Interstitial ordering on the honeycomb lattice, with V₁, V₂, V₃ and W

The infinite honeycomb lattice consists of the integer points (x, y) with x − y not divisible by 3, with metric R² = x² + xy + y². Each site has an occupation n = 0 or 1, and H = Σ V nᵢnⱼ + Σ W nᵢnⱼnₖ, counting each pair once, with couplings labelled by symmetry class. The particles model guest atoms in one gallery of prismatic sites, ignoring any lower symmetry of the host. W acts on every image of the triangle (1,0), (2,0), (0,1) (3 per site).

class | R² | example | pairs per site
1 | 1 | (1,0) to (0,1) | 3/2
2 | 3 | (2,0) to (0,1) | 3
3 | 4 | (−1,0) to (1,0) | 3/2

Bound the least energy per site E₀ at each filling θ from 0 to 1, for (V₁, V₂, V₃, W) = (10, 5, −8, 2), (8, 3, 3, −1), (5, 1, 1, −1), (5, 1, −1, −1) and (3, 1, −1, 1).

With spatial averages θ = ⟨n⟩, P = ⟨nᵢnⱼ⟩ and T = ⟨nᵢnⱼnₖ⟩, the energy per site is E = (3/2)V₁P₁ + 3V₂P₂ + (3/2)V₃P₃ + 3WT. An inequality that holds in every state of a small cluster can be averaged over all the cluster's symmetry images. That makes it a linear constraint on these moments in any configuration, periodic or not. Below, a, b, c, … are the values on a cluster's sites, in order, and brackets give the classes of their pairs. Coexisting domains of two structures attain the chord between their points (θ, E). Kanamori's method proves a chord to be E₀ by writing E minus the chord as a sum of nonnegative terms.

For (10, 5, −8, 2), E = 15P₁ + 15P₂ − 12P₃ + 6T. A search of periodic cells suggests these structures, with moments (θ, P₁, P₂, P₃, T):
I: the empty lattice; (0, 0, 0, 0, 0); E = 0
II: particles only at (0,1), (2,1), with periods (2,2), (−2,4) (8-site 2×2 cell); (1/4, 0, 0, 1/4, 0); E = −3
III: particles only where x + y ≡ 0 mod 2 (4-site cell); (1/2, 1/6, 1/6, 1/2, 0); E = −1
IV: vacancies only at (0,1), (2,1), with periods (2,2), (−2,4) (8-site 2×2 cell); (3/4, 1/2, 1/2, 3/4, 1/4); E = 15/2
V: the full lattice; (1, 1, 1, 1, 1); E = 24

On the pair a (−1,0), b (1,0) [in class 3], L₁ = ⟨b(1−a)⟩ = θ − P₃ ≥ 0.
Chord I–II is exact, as E + 12θ = 12L₁ + 15P₁ + 15P₂ + 6T ≥ 0.
On the centred triangle a (1,−1), b (1,0), c (2,0), d (0,1) [ab, bc, bd in class 1; ac, ad, cd in 2], the integer N = a+b+c+d has ⟨N⟩ = 4θ and ⟨N²⟩ = 4θ + 6P₁ + 6P₂, so (N−1)(N−2) ≥ 0 gives L₂ = 1 − 4θ + 3P₁ + 3P₂ ≥ 0.
Chord II–III is exact, as E − (8θ − 5) = 12L₁ + 5L₂ + 6T ≥ 0.
On (−1,0), (1,0), (0,1) [bc in 1; ac in 2; ab in 3], (b+c−a)(b+c−a−1) ≥ 0 gives L₃ = θ + P₁ − P₂ − P₃ ≥ 0.
On (1,0), (2,0), (0,1) [ab, ac in 1; bc in 2; abc in T], L₄ = ⟨(1−a)(1−b)(1−c)⟩ = 1 − 3θ + 2P₁ + P₂ − T ≥ 0.
On the centred triangle a (1,−1), b (1,0), c (2,0), d (0,1) [ab, bc, bd in class 1; abc, abd, bcd in T], L₅ = ⟨abcd + b(1−a)(1−c)(1−d)⟩ = θ − 3P₁ + 3T ≥ 0.
Chord III–IV is exact, as E − (34θ − 18) = 9L₁ + 3L₃ + 18L₄ + 8L₅ ≥ 0.
On (2,0), (0,1) [in class 2], L₆ = ⟨(1−a)(1−b)⟩ = 1 − 2θ + P₂ ≥ 0.
On the sites of L₄, ⟨b(1−a)(1−c) + c(1−a)(1−b)⟩ = 2θ − 2P₁ − 2P₂ + 2T, so L₇ = θ − P₁ − P₂ + T ≥ 0.
Chord IV–V is exact, as E − (66θ − 42) = 12L₃ + 9L₄ + 33L₆ + 15L₇ ≥ 0.

So at chemical potential μ the ground state has θ = 1/4 for −12 < μ < 8, θ = 1/2 for 8 < μ < 34 and θ = 3/4 for 34 < μ < 66. A linear program at fixed θ also bounds E₀, starting from the range that the one-site moment leaves each term alone (Fréchet's inequalities). The table gives its bound at the θ of II, III and IV as larger clusters are admitted, and the worst gap there, relative to the 25/4 by which III beats a random arrangement with the same θ, which has E = 21/4.

θ | 1/4 | 1/2 | 3/4 | gap
each term alone (Fréchet) | −3 | −6 | 15/2 | 80%
plus L on ≤ 3 sites | −3 | −9/4 | 15/2 | 20%
plus L on ≤ 4 sites | −3 | −1 | 15/2 | 0

For (8, 3, 3, −1), E = 12P₁ + 9P₂ + (9/2)P₃ − 3T. The candidates are:
I: θ = 0, E = 0
VI: particles only at (1,0), with periods (3,0), (0,3) (6-site √3×√3 cell); (1/6, 0, 0, 0, 0); E = 0
VII: particles only where x − y ≡ 1, 5 mod 9 (6-site cell); (1/3, 0, 1/9, 1/9, 0); E = 3/2
VIII: particles only where x − y ≡ 1 mod 3 (2-site cell); (1/2, 0, 1/2, 0, 0); E = 9/2
IX: vacancies only at (2,0), (0,1), with periods (3,0), (0,3) (6-site √3×√3 cell); (2/3, 1/3, 1/2, 1/3, 1/6); E = 19/2
X: vacancies only at (0,1), with periods (3,0), (0,3) (6-site √3×√3 cell); (5/6, 2/3, 2/3, 2/3, 1/2); E = 31/2
V: θ = 1, E = 45/2

On (1,0), (2,0), (0,1) [ab, ac in class 1; abc in T], ⟨ab(1−c) + ac(1−b)⟩ = 2P₁ − 2T, so L₈ = P₁ − T ≥ 0.
Chord I–VI is exact, as E = 3L₈ + 9P₁ + 9P₂ + (9/2)P₃ ≥ 0.
On the regular hexagon a (1,0), b (2,0), c (0,1), d (2,1), e (0,2), f (1,2) [ab, ac, bd, ce, df, ef in 1; ad, ae, bc, bf, cf, de in 2; af, be, cd in 3], N = a+b+c+d+e+f has ⟨N⟩ = 6θ and ⟨N²⟩ = 6θ + 12P₁ + 12P₂ + 6P₃, so (N−1)(N−2) ≥ 0 gives L₉ = 1 − 6θ + 6P₁ + 6P₂ + 3P₃ ≥ 0.
Chord VI–VII is exact, as E − (9θ − 3/2) = 3L₈ + (3/2)L₉ ≥ 0.
On the sites of L₉, N = a+b+c+d+e+f has ⟨N⟩ = 6θ and ⟨N²⟩ = 6θ + 12P₁ + 12P₂ + 6P₃, so (N−2)(N−3) ≥ 0 gives L₁₀ = 1 − 4θ + 2P₁ + 2P₂ + P₃ ≥ 0.
Chord VII–VIII is exact, as E − (18θ − 9/2) = 3L₈ + (9/2)L₁₀ ≥ 0.
On the sites of L₁, L₁₁ = ⟨(1−a)(1−b)⟩ = 1 − 2θ + P₃ ≥ 0.
On the sites of L₉, N = a+b+c+d+e+f has ⟨N⟩ = 6θ and ⟨N²⟩ = 6θ + 12P₁ + 12P₂ + 6P₃, so (N−3)(N−4) ≥ 0 gives L₁₂ = 2 − 6θ + 2P₁ + 2P₂ + P₃ ≥ 0.
Chord VIII–IX is exact, as E − (30θ − 21/2) = 3L₄ + (3/2)L₁₁ + 3L₁₂ ≥ 0.
On the sites of L₉, N = a+b+c+d+e+f has ⟨N⟩ = 6θ and ⟨N²⟩ = 6θ + 12P₁ + 12P₂ + 6P₃, so (N−4)(N−5) ≥ 0 gives L₁₃ = 10 − 24θ + 6P₁ + 6P₂ + 3P₃ ≥ 0.
Chord IX–X is exact, as E − (36θ − 29/2) = 3L₄ + (3/2)L₁₁ + L₁₃ ≥ 0.
Chord X–V is exact, as E − (42θ − 39/2) = 9L₄ + 6L₆ + 6L₇ + (9/2)L₁₁ ≥ 0.
So θ = 1/6 for 0 < μ < 9, θ = 1/3 for 9 < μ < 18, θ = 1/2 for 18 < μ < 30, θ = 2/3 for 30 < μ < 36 and θ = 5/6 for 36 < μ < 42.

For (5, 1, 1, −1), E = (15/2)P₁ + 3P₂ + (3/2)P₃ − 3T. The candidates are:
I: θ = 0, E = 0
VI: θ = 1/6, E = 0
VII: θ = 1/3, E = 1/2
VIII: θ = 1/2, E = 3/2
V: θ = 1, E = 9

Chord I–VI is exact, as E = 3L₈ + (9/2)P₁ + 3P₂ + (3/2)P₃ ≥ 0.
Chord VI–VII is exact, as E − (3θ − 1/2) = 3L₈ + (1/2)L₉ + (3/2)P₁ ≥ 0.
Chord VII–VIII is exact, as E − (6θ − 3/2) = 3L₈ + (3/2)L₁₀ + (3/2)P₁ ≥ 0.
Chord VIII–V is exact, as E − (15θ − 6) = (9/2)L₄ + (3/2)L₇ + (3/2)L₁₁ ≥ 0.
So θ = 1/6 for 0 < μ < 3, θ = 1/3 for 3 < μ < 6 and θ = 1/2 for 6 < μ < 15.

For (5, 1, −1, −1), E = (15/2)P₁ + 3P₂ − (3/2)P₃ − 3T. The candidates are:
I: θ = 0, E = 0
II: θ = 1/4, E = −3/8
XI: particles only at (0,−1), (5,0), (0,1), (2,1), (1,3), (1,5), with periods (3,3), (−3,6) (18-site 3×3 cell); (1/3, 0, 1/9, 2/9, 0); E = 0
III: θ = 1/2, E = 1
IV: θ = 3/4, E = 27/8
V: θ = 1, E = 6

Chord I–II is exact, as E + (3/2)θ = (3/2)L₁ + 3L₈ + (9/2)P₁ + 3P₂ ≥ 0.
On the centred triangle a (1,−1), b (1,0), c (2,0), d (0,1) [ab, bc, bd in 1; ac, ad, cd in 2; abc, abd, bcd in T], L₁₄ = ⟨acd(1−b) + (1−a)(1−b)(1−c)(1−d)⟩ = 1 − 4θ + 3P₁ + 3P₂ − 3T ≥ 0.
Chord II–XI is exact, as E − ((9/2)θ − 3/2) = L₂ + (3/2)L₃ + (3/2)L₈ + (1/2)L₁₄ ≥ 0.
On a (2,−2), b (0,−1), c (1,−1), d (3,−1), e (1,0), f (2,0), g (−1,1), k (0,1), l (2,1), m (0,2), add these lines, whose means follow the arrows:
  −3(a + b + d + g + l + m) − 6(c + f + k) − 12e → −48θ
  9(ac + bc + df + fl + gk + km) + 6(ce + ef + ek) → 72P₁
  6(ab + dl + gm) + 3(ae + be + de + eg + el + em) − 6(ad + bg + lm) → 18P₂
  −3(af + bk + cd + cg + fm + kl) → −18P₃
  −2(cef + cek + efk) − 3(ace + bce + def + efl + egk + ekm) − 6(abc + dfl + gkm) → −42T
Over 2¹⁰ states the least sum is −18, so L₁₅ = 3 − 8θ + 12P₁ + 3P₂ − 3P₃ − 7T ≥ 0.
Chord XI–III is exact, as E − (6θ − 2) = (1/2)L₂ + (1/2)L₁₅ + (1/2)T ≥ 0.
Chord III–IV is exact, as E − ((19/2)θ − 15/4) = (3/4)L₁ + (3/4)L₃ + (15/4)L₄ + (1/4)L₅ ≥ 0.
Chord IV–V is exact, as E − ((21/2)θ − 9/2) = (3/2)L₃ + 3L₄ + (3/2)L₆ ≥ 0.
So θ = 1/4 for −3/2 < μ < 9/2, θ = 1/3 for 9/2 < μ < 6, θ = 1/2 for 6 < μ < 19/2 and θ = 3/4 for 19/2 < μ < 21/2.

For (3, 1, −1, 1), E = (9/2)P₁ + 3P₂ − (3/2)P₃ + 3T. The candidates are:
I: θ = 0, E = 0
II: θ = 1/4, E = −3/8
III: θ = 1/2, E = 1/2
XII: vacancies only at (0,−1), (5,0), (0,1), (2,1), (1,3), (1,5), with periods (3,3), (−3,6) (18-site 3×3 cell); (2/3, 1/3, 4/9, 5/9, 1/9); E = 7/3
IV: θ = 3/4, E = 27/8
V: θ = 1, E = 9

Chord I–II is exact, as E + (3/2)θ = (3/2)L₁ + (9/2)P₁ + 3P₂ + 3T ≥ 0.
Chord II–III is exact, as E − ((7/2)θ − 5/4) = (3/4)L₁ + (5/4)L₂ + (3/4)L₃ + 3T ≥ 0.
On the sites of L₁₅, add:
  4(c + f + k) + 3(a + b + d + g + l + m) → 30θ
  −4(ce + ef + ek) → −12P₁
  −2(cf + ck + fk) − 6(ad + bg + lm) → −24P₂
  −3(af + bk + cd + cg + fm + kl) → −18P₃
  6(abc + dfl + gkm) + 3(ace + bce + def + efl + egk + ekm) + 2(cef + cek + efk) → 42T
Over 2¹⁰ states the least sum is 0, so L₁₆ = 5θ − 2P₁ − 4P₂ − 3P₃ + 7T ≥ 0.
Chord III–XII is exact, as E − (11θ − 5) = 5L₄ + (3/2)L₅ + (1/2)L₁₆ ≥ 0.
Chord XII–IV is exact, as E − ((25/2)θ − 6) = (3/2)L₃ + 6L₄ + (5/2)L₅ + (3/2)L₇ ≥ 0.
Chord IV–V is exact, as E − ((45/2)θ − 27/2) = (3/2)L₃ + 6L₄ + (15/2)L₆ + 9L₇ ≥ 0.
So θ = 1/4 for −3/2 < μ < 7/2, θ = 1/2 for 7/2 < μ < 11, θ = 2/3 for 11 < μ < 25/2 and θ = 3/4 for 25/2 < μ < 45/2.

The searches whose results were kept took 1 s.